Laser alignment of 2-cyanopyrrole at 30 GW/cm²

Treat 2-cyanopyrrole (SMILES N#Cc1ccc[nH]1) as a rigid rotor with polarizabilities 15.67, 9.85 and 6.24 Å³ along its principal axes of inertia a, b and c (B3LYP/def2-SVPD), in a linearly polarized, nonresonant laser. With no angular momentum about the polarization, a state is a function of the polarization's direction n = (x, y, z) in that frame. In GHz, with L = −i n×∇ on the unit sphere, rounded rotational constants, a coupling of 0.3163 per Å³·GW/cm² and an isotropic shift dropped,

H = 8.91 L_x² + 1.98 L_y² + 1.62 L_z² − 89.5x² − 34.3y².

Ignoring nuclear spin, bound the ground level E, the distance δ to the lowest level that is odd under n → −n, and the alignment ⟨x²⟩. All claims are about this model, not about experiment.

Bounds, including derived ones, are rounded outwards (lower ones down, upper ones up). Percentages come from the printed numbers.

Write X = x², Y = y² and Z = z², so that X + Y + Z = 1. Since ‖(iL_x − w·yz)ψ‖² ≥ 0, L_x² ≥ w(Z − Y) − w²YZ for any real w, and cyclically for the other axes. The choices w = (−0.6, 6.03, −5.43) give

8.91 L_x² ≥ −5.346(Z − Y) − 3.2076YZ,
1.98 L_y² ≥ 11.9394(X − Z) − 71.994582ZX,
1.62 L_z² ≥ −8.7966(Y − X) − 47.765538XY,

so H ≥ U ≈ −68.764X − 37.751Y − 17.285Z − 3.208YZ − 71.995ZX − 47.766XY. A quadratic on a triangle is lowest at a corner, or at a stationary point of an edge or of the inside. The corners give −68.764, −37.751 and −17.285, and the stationary points −70.226 at (0.858, 0, 0.142), −70.233 at (0.825, 0.175, 0) and −70.234 at (0.834, 0.122, 0.043). Hence E ≥ −70.24, where the potential alone gives −89.5.

The table shows what each square is worth, with the other w's optimized again. If the w's add to zero, U is the local energy of the exponential of a quadratic form, as in Barta's method. Slack is the distance to the best upper bound below, −68.607023796, relative to the zero-point energy 20.9.

choice | bound | slack
all three free | −70.24 | 7.8%
sum zero: (−0.6, 6, −5.4) | −70.24 | 7.8%
without 8.91 L_x² | −70.32 | 8.2%
without 1.98 L_y² | −78.10 | 45%
without 1.62 L_z² | −75.22 | 32%

Here the third free parameter gains almost nothing over Barta's form.

From above, |x|⁵ has ⟨x²⟩ = 11/13 and energy 3.6·25/9 − 89.5·11/13 − 34.3/13, so E ≤ −68.36, too high by 1.2% of the zero-point energy. To converge, keep the spherical harmonics of one parity up to degree J (Ritz's upper bound), and among the rest replace the potential by −89.5. That lowers H and leaves only degree J + 2 coupled, while higher degrees lie above 1.62(J + 4)(J + 5) − 89.5.

J (even, odd) | E | odd level | δ | time
0, 1 | [−89, −41] | [−83, −56] | [−42, 33] | 10 ms
2, 3 | [−75, −64] | [−70.0, −67.3] | [−6, 8] | 10 ms
4, 5 | [−68.82, −68.29] | [−68.628, −68.542] | [−0.34, 0.28] | 20 ms
6, 7 | [−68.610, −68.598] | [−68.6006, −68.5992] | [−0.003, 0.011] | 20 ms
8, 9 | [−68.60705, −68.60692] | [−68.6002902, −68.6002808] | [0.00662, 0.00677] | 30 ms
10, 11 | [−68.60702388, −68.60702325] | [−68.600288803, −68.600288764] | [0.00673444, 0.00673512] | 40 ms
12, 13 | [−68.607023800, −68.607023796] | [−68.600288799, −68.600288796] | [0.00673499, 0.00673501] | 70 ms

This passes the three squares at J = 4. Without the laser δ would be 3.6, so it is now 0.0019 of that. E is concave in the coefficient 89.5 of −x², with slope −⟨x²⟩. It is at least −67.85165 at 88.6 and −69.36337 at 90.4, and at most −68.60702 midway. So (−67.85165 + 68.60702)/0.9 ≤ ⟨x²⟩ ≤ (−68.60702 + 69.36337)/0.9, and the a axis of 2-cyanopyrrole has 0.8393 ≤ ⟨x²⟩ ≤ 0.8404. The last Ritz state has means (0.84, 0.084, 0.076) for (X, Y, Z), uncertified.

Gaps and ratios use the printed bounds unless stated. Intermediate decimals and uncertified values are each rounded from full precision.